Zero-point energy of ⁷Li⁷⁵As from local energies

The ³Σ⁻ state of ⁷Li⁷⁵As, not rotating and with electron spin ignored, is modelled in cm⁻¹ on the whole line by

H = −3.18 d²/dx² + V, V = 14980y² − 100y³ + 700y⁴, y = 1 − e⁻ˣ < 1.

Here x = 1.1(r − 2.439) for a bond length r in Å, and the reduced mass 6.4152 u gives the kinetic coefficient K = 3.18. V was fitted to CCSD(T)/def2-TZVPP energies from 2.04 to 3.08 Å (rms error 1 cm⁻¹ about its unrounded minimum) and made to keep a single well outside that range; the rounded numbers define H.

Enclose the lowest eigenvalue E₀, and test the spectroscopic formulas for ⁷Li⁷⁵As against it. All claims are about this model, not about experiment.

Bounds, including any figure marked "at least", are rounded outwards (lower ones down, upper ones up). Slacks and percentages come from the printed numbers.

Expanding, V = 14980(x² − 1.007x³ + 0.6401x⁴ + …). Perturbation theory then gives levels Y₀₀ + ωₑ(v + ½) − ωₑxₑ(v + ½)², with ωₑ = 2√(3.18·14980) = 436.515292, ωₑxₑ = 2.989211 and Dunham's constant Y₀₀ = 0.058347.

A Morse curve D(y − η)² has levels (2v + 1)√(KD)(1 − η) − K(v + ½)². With D = 14986 and η = 2.3×10⁻⁵, V minus that curve is about −7.928×10⁻⁶ + 0.6894y − 6y² − 100y³ + 700y⁴, which is at least −0.034 (lowest at y = −0.054). So

E₀ ≥ √(3.18·14986)·0.999977 − 3.18/4 − 0.034 ≥ 217.46.

For A = d/dx + W(y), H = K A†A + U with U = V − KW² + K(1 − y)dW/dy, so E₀ ≥ min U. A linear W repeats the Morse comparison. A term wy² in W would cancel the −100y³ at w ≈ −0.229, and keeps U bounded below for |w| < √(700/3.18) = 14.8. Take

W = −0.50333 + 68.66y − 0.23y²,
U ≈ 217.5332 − 0.008664y − 10.42y² + 0.4358y³ + 699.8y⁴.

U has minima 217.4949 at y = −0.086 and 217.4940 at y = 0.086, so E₀ ≥ 217.493. That removes 31% of the Morse bound's slack. It is still 0.075 under the best upper bound below, 217.5679969. In an uncertified grid solution the discarded K⟨A†A⟩ accounts for 6.9×10⁻⁵ cm⁻¹, and the rest is the mean of U above the bound.

From above, take φ = exp(−68.2x − 68.7e⁻ˣ). Integrating by parts, 137.4⟨yⁿ⁺¹⟩ = (1 − n)⟨yⁿ⟩ + n⟨yⁿ⁻¹⟩, so ⟨y⟩ = 0.007278, ⟨y²⟩ = 0.00727802038, ⟨y³⟩ = 5.297×10⁻⁵ and ⟨y⁴⟩ = 0.000158138. The kinetic energy is 3.18·68.2/2, and

E₀ ≤ ⟨H⟩ ≈ 108.438000 + 109.024745 − 0.005297 + 0.110696, at most 217.56815.

The local energy Hφ/φ ≈ 217.671 − 28.61y² − 100y³ + 700y⁴ has variance σ² = 0.12595. Also V ≥ 15000y² − 1, which puts E₁ above 647. Temple's inequality, E₀ ≥ ⟨H⟩ − σ²/(E₁ − ⟨H⟩), then lowers ⟨H⟩ by 0.12595/(647 − 217.56815) ≈ 0.000293, to E₀ ≥ 217.56785.

Now multiply φ by a polynomial F(y). Any positive ψ gives Barta's bound E₀ ≥ min Hψ/ψ, which is the factorization with W = −ψ′/ψ; a linear program chooses F for it. Temple's bound uses the F of lowest energy (Ritz's). Each slack is the distance below 217.5679969, relative to the anharmonic shift |E₀ − ωₑ/2| = 0.690.

degree ≤ | Barta | slack | Temple | slack | Ritz (upper) | time
0 | 216.84 | 106% | 217.56785 | 0.021% | 217.56815 | 100 ms
2 | 217.45 | 17% | 217.56786 | 0.020% | 217.568043 | 400 ms
4 | 217.503 | 9.4% | 217.5679952 | 0.00025% | 217.5679973 | 500 ms
6 | 217.5667 | 0.19% | 217.5679968 | 1.4×10⁻⁵% | 217.5679969 | 800 ms
8 | 217.567965 | 0.0046% | 217.5679968 | 1.4×10⁻⁵% | 217.5679969 | 1.2 s

Barta's certificate for degree ≤ 4 is F = 1 + 0.00352y + 0.022y² + 0.099y³ + 0.02y⁴. Its local energy dips to 217.5044 at y = −0.086 and 217.5036 at y = 0.078, while φ has an rms width of 0.085 in y. Sturm's theorem shows that neither F nor (H − 217.503)(Fφ)/φ has a root with y ≤ 1.

Barta's bound passes Temple's for φ alone at degree 8. For ⁷Li⁷⁵As the best enclosure is 217.5679968 ≤ E₀ ≤ 217.5679969 cm⁻¹. Hence ωₑ/2 = 218.258 is too high by at least 0.68, ωₑ/2 − ωₑxₑ/4 = 217.5103 is too low by at least 0.057 and ωₑ/2 − ωₑxₑ/4 + Y₀₀ = 217.568690 is too high by at least 0.00069.

Gaps and ratios use the printed bounds unless stated. Intermediate decimals and uncertified values are each rounded from full precision. The final lower bound is the table's at degree 6, and the worked certificates are lower rungs.